A moment hierarchy for spins 5/2 on an elongated triangular gyrobicupola

All 18 sites have spin s = 5/2. H = Σ J Sᵢ·Sⱼ over 36 bonds:
J = 1 on the path 1–2–…–6, the path 7–8–…–12, 1–6, 1–7, 1–13, 2–8, 2–13, 3–9, 3–14, 4–10, 4–14, 5–11, 5–15, 6–12, 6–15, 7–12, 7–18, 8–16, 9–16, 10–17, 11–17, 12–18, 13–14, 13–15, 14–15, 16–17, 16–18, 17–18
It has 1.0×10¹⁴ states and 12 site symmetries. Enclose its ground-state energy E₀.

Bounds are rounded outwards (lower ones down, upper ones up). Gaps and percentages come from the printed bounds.

Luttinger–Tisza. As a matrix, J + diag(μ) ⪰ 0 for μ = 3 on {1…12} and 1.8 on {13…18}. Then H + ½Σ μSᵢ² is a sum of squares, and E₀ ≥ −½Σ μ s(s+1) = −½(12×3×8.75 + 6×1.8×8.75) ≥ −204.75. With s² instead, unentangled states have ⟨H⟩ ≥ −146.25.

Or split H into solvable pieces and their symmetry images, and add up the minima. S(A) sums the spins on the sites A:
  0.5 S₁·S(6,7) ≥ −0.5×(5/2)×(5 + 1) = −7.5 [12 images]
  0.5 S(1,2,13)² ≥ 0.5×(1/2)×(3/2) = 0.375; likewise S(3,4,14)², S(5,6,15)², S(7,12,18)², S(8,9,16)² and S(10,11,17)²
  0.5 S(13,14,15)² ≥ 0.5×(1/2)×(3/2) = 0.375; likewise S(16,17,18)²
Pairs in several pieces get their full J: 2×0.5 = 1 on 1–6, 1–7 (and pairs equivalent by symmetry). Subtract the squares' s(s+1) terms, 12×8.75 = 105. So E₀ ≥ −12×7.5 + 6×0.375 + 2×0.375 − 105 = −192. Luttinger–Tisza's optimum would make 0.5 S₁·S(6,7) ≈ −8.40, below its minimum.

Matrix-product states of spin 0 keeping 10, 30, 100 and 300 multiplets (120 s) certify E₀ ≤ −153.59, −159.93, −162.85 and −163.99. From below, minimize ⟨H⟩ over moments that obey ⟨O†O⟩ ≥ 0 for O in a growing span of operators, and two commutator conditions that any ground state meets. Quadratics are Sᵢ·Sⱼ, Sᵢ×Sⱼ and the symmetric traceless tensors SᵢᵃSⱼᵇ (also with i = j). Gaps are relative to the best trial energy, −163.99:
  the identity and the 18 spins, which is Luttinger–Tisza with the best μ (18 moments, <0.1 s): E₀ ≥ −204.75, gap 25%
  + quadratics on the 36 bonds (256 moments, 0.2 s): E₀ ≥ −170.35, gap 3.9%
  + quadratics on 96 pairs within distance 2 (901 moments, 2 s): E₀ ≥ −169.63, gap 3.4%
  + quadratics on all 153 pairs (1068 moments, 5 s): E₀ ≥ −169.11, gap 3.1%
  + ⟨[H, Sᵢ·Sⱼ×Sₖ]⟩ = 0 (1068 moments, 4 s): E₀ ≥ −168.85, gap 3.0%
  + ⟨[O†, [H, O]]⟩ ≥ 0 (1068 moments, 13 s): E₀ ≥ −168.22, gap 2.6%
So −9.346 ≤ E₀/18 ≤ −9.110. Entanglement gains at least −146.25 + 163.99 = 17.74, and the enclosure's width, 4.23, is 24% of that.

The quadratics gain 35.64 in reaching −169.11. That bound falls to −172.47 (9% of the gain lost) without Sᵢ·Sⱼ, falls to −197.04 (78% of the gain lost) without Sᵢ×Sⱼ and falls to −169.16 (under 1% of the gain lost) without the tensors.

Uncertified mean ⟨Sᵢ·Sⱼ⟩ in the last relaxation (trial state in brackets), for 72 of the 153 pairs:
  distance 1: −4.65 (−4.67) on 6 pairs like 1–2, −6.77 (−6.75) on 6 pairs like 1–6, −6.53 (−6.39) on 6 pairs like 1–7, −3.04 (−2.84) on 12 pairs like 1–13, −4.00 (−3.84) on 6 pairs like 13–14
  distance 2: 3.58 (3.51) on 12 pairs like 1–3, 5.12 (5.14) on 12 pairs like 1–8
  distance 3: −3.32 (−3.08) on 6 pairs like 1–4
  distance 4: 3.00 (2.74) on 6 pairs like 1–10
The pieces' gap of 17% arises as the trial state's unrounded correlations give 0.5 S₁·S(6,7) ≈ −6.57 against −7.5, 0.5 S(1,2,13)² ≈ 2.8 against 0.375 and 0.5 S(13,14,15)² ≈ 1.6 against 0.375.

With ⟨H⟩ at most the trial energy, quadratics and commutators certify that in any ground state ⟨Sᵢ·Sⱼ⟩, averaged over the 12 pairs like 1–13, is in [−4.39, −1.74], out of [−8.75, 6.25]. Likewise S(S+1) ≤ 24, so the total spin is at most 4.